Gap of an XYZ ferromagnet at its factorizing field on the anisotropic triangular lattice

Spins ½ sit on the anisotropic triangular lattice (each site has 4 slanted bonds and 2 horizontal bonds). H sums a term h over the bonds: P + (1/2)Q on slanted bonds and P + Q on horizontal bonds, where P projects on |↑↑⟩ − 3|↓↓⟩ and Q on the singlet. Bound the least nonzero level Δ in the limit of large tori.

All bounds are rounded outwards (lower ones down, upper ones up). The percentage width comes from the printed bounds.

In Pauli matrices, h = 3/8 − (11/40)XX′ + (1/40)YY′ + (1/8)ZZ′ − (1/5)(Z + Z′) on slanted bonds and h = 1/2 − (2/5)XX′ − (1/10)YY′ − (1/5)(Z + Z′) on horizontal bonds. The two uniform products of |↑⟩ ± (√3/3)|↓⟩ have zero energy, and overlap by 1/2 per site.

Upper bounds. Call one ground state's spin 0 and the orthogonal spin 1. Then h on slanted bonds gives 01 the energy 11/20 and 11 the energy 2/5, with amplitude 1/20 for 01 ↔ 10 and −√3/5 for 01 ↔ 11; h on horizontal bonds gives 01 the energy 4/5 and 11 the energy 2/5, with amplitude −1/5 for 01 ↔ 10 and −√3/5 for 01 ↔ 11. Waves of a few flips become orthogonal to both ground states on large tori. One flip spread evenly over all sites costs 4 × 3/5 + 2 × 3/5 = 18/5. The normalized uniform waves of one flip, two on slanted bonds and two on horizontal bonds have the matrix [[18/5,−2√6/5,−2√3/5], [−2√6/5,13/2,√2/10], [−2√3/5,√2/10,32/5]], whose lowest level gives Δ ≤ 3.18. The best one-flip Bloch wave found gives Δ ≤ 3.21. Bloch waves of all configurations within 1, 2 moves of one flip (4, 21 per cell, 0.05 s) give 3.06, 3.04, and 94.5% of the best one's weight is on single flips. Allowing up to 5 moves gains nothing in the first 3 digits.

Lower bounds come from H² ≥ γH. In H², products of disjoint bonds are ≥ 0, and adjacent ones obey {h,h′} ≥ −c(h + h′), with c set by the worse parity sector of three spins:
horizontal then horizontal, on ↑↑↑, ↓↓↑, ↓↑↓, ↑↓↓: h + h′ = [[2,−3,0,−3], [−3,14,−5,0], [0,−5,10,−5], [−3,0,−5,14]]/10, {h,h′} = [[1,−9,15,−9], [−9,45,−35,17], [15,−35,25,−35], [−9,17,−35,45]]/50, c = 2/5
horizontal then slanted, on ↑↑↑, ↓↓↑, ↓↑↓, ↑↓↓: h + h′ = [[4,−6,0,−6], [−6,23,−5,0], [0,−5,15,−10], [−6,0,−10,28]]/20, {h,h′} = [[4,−21,45,−36], [−21,90,−70,43], [45,−70,50,−115], [−36,43,−115,180]]/200, c = 0.3821 ≤ 0.383
slanted then slanted, on ↑↑↑, ↓↓↑, ↓↑↓, ↑↓↓: h + h′ = [[4,−6,0,−6], [−6,23,−5,0], [0,−5,10,−5], [−6,0,−5,23]]/20, {h,h′} = [[8,−42,60,−42], [−42,180,−115,61], [60,−115,50,−115], [−42,61,−115,180]]/400, c = (−7 + 3√41)/40 ≤ 0.306
Also (1/2)h ≤ h² ≤ h on slanted bonds and h² = h on horizontal bonds. So the weakest bonds, the slanted ones, are left with γ = 1/2 − 6 × 0.306 − 4 × 0.383 ≈ −2.9, which proves nothing.

Knabe's argument squares the star of bonds at each site, which counts each adjacent pair once and each h² twice. The star of 6 has gap ≥ 0.477. Then each bond is left with γ = 0.477 + 0.477 − 1 ≈ −0.046, which proves nothing.
The triangles of bonds have gap 17/20. Square each instead, correct the count of h², and pay c for the adjacent pairs left over. Then the weakest bonds, the horizontal ones, are left with γ = 2 × 0.85 − 1 − 4 × 0.383 − 2 × 2/5 ≈ −1.6, which proves nothing.

A semidefinite program instead splits H² − γH, sharing out its nearby products and each P and Q among clusters so that every cluster's operator is ≥ 0:
clusters added | shapes so far | unknown weights | Δ ≥ | seconds
three connected sites | 5 | 14 | fails (≈ −0.64) | 0.03
a site with its neighbours and all their mutual bonds | 6 | 43 | 1.45 | 0.2
all connected sets of 4 | 22 | 183 | 1.45 | 0.5
all connected sets of 5 | 77 | 1054 | 1.65 | 3
Without the products of disjoint bonds, the last row would give 0.532.

So 1.65 ≤ Δ ≤ 3.04, a width of 46% of the upper bound.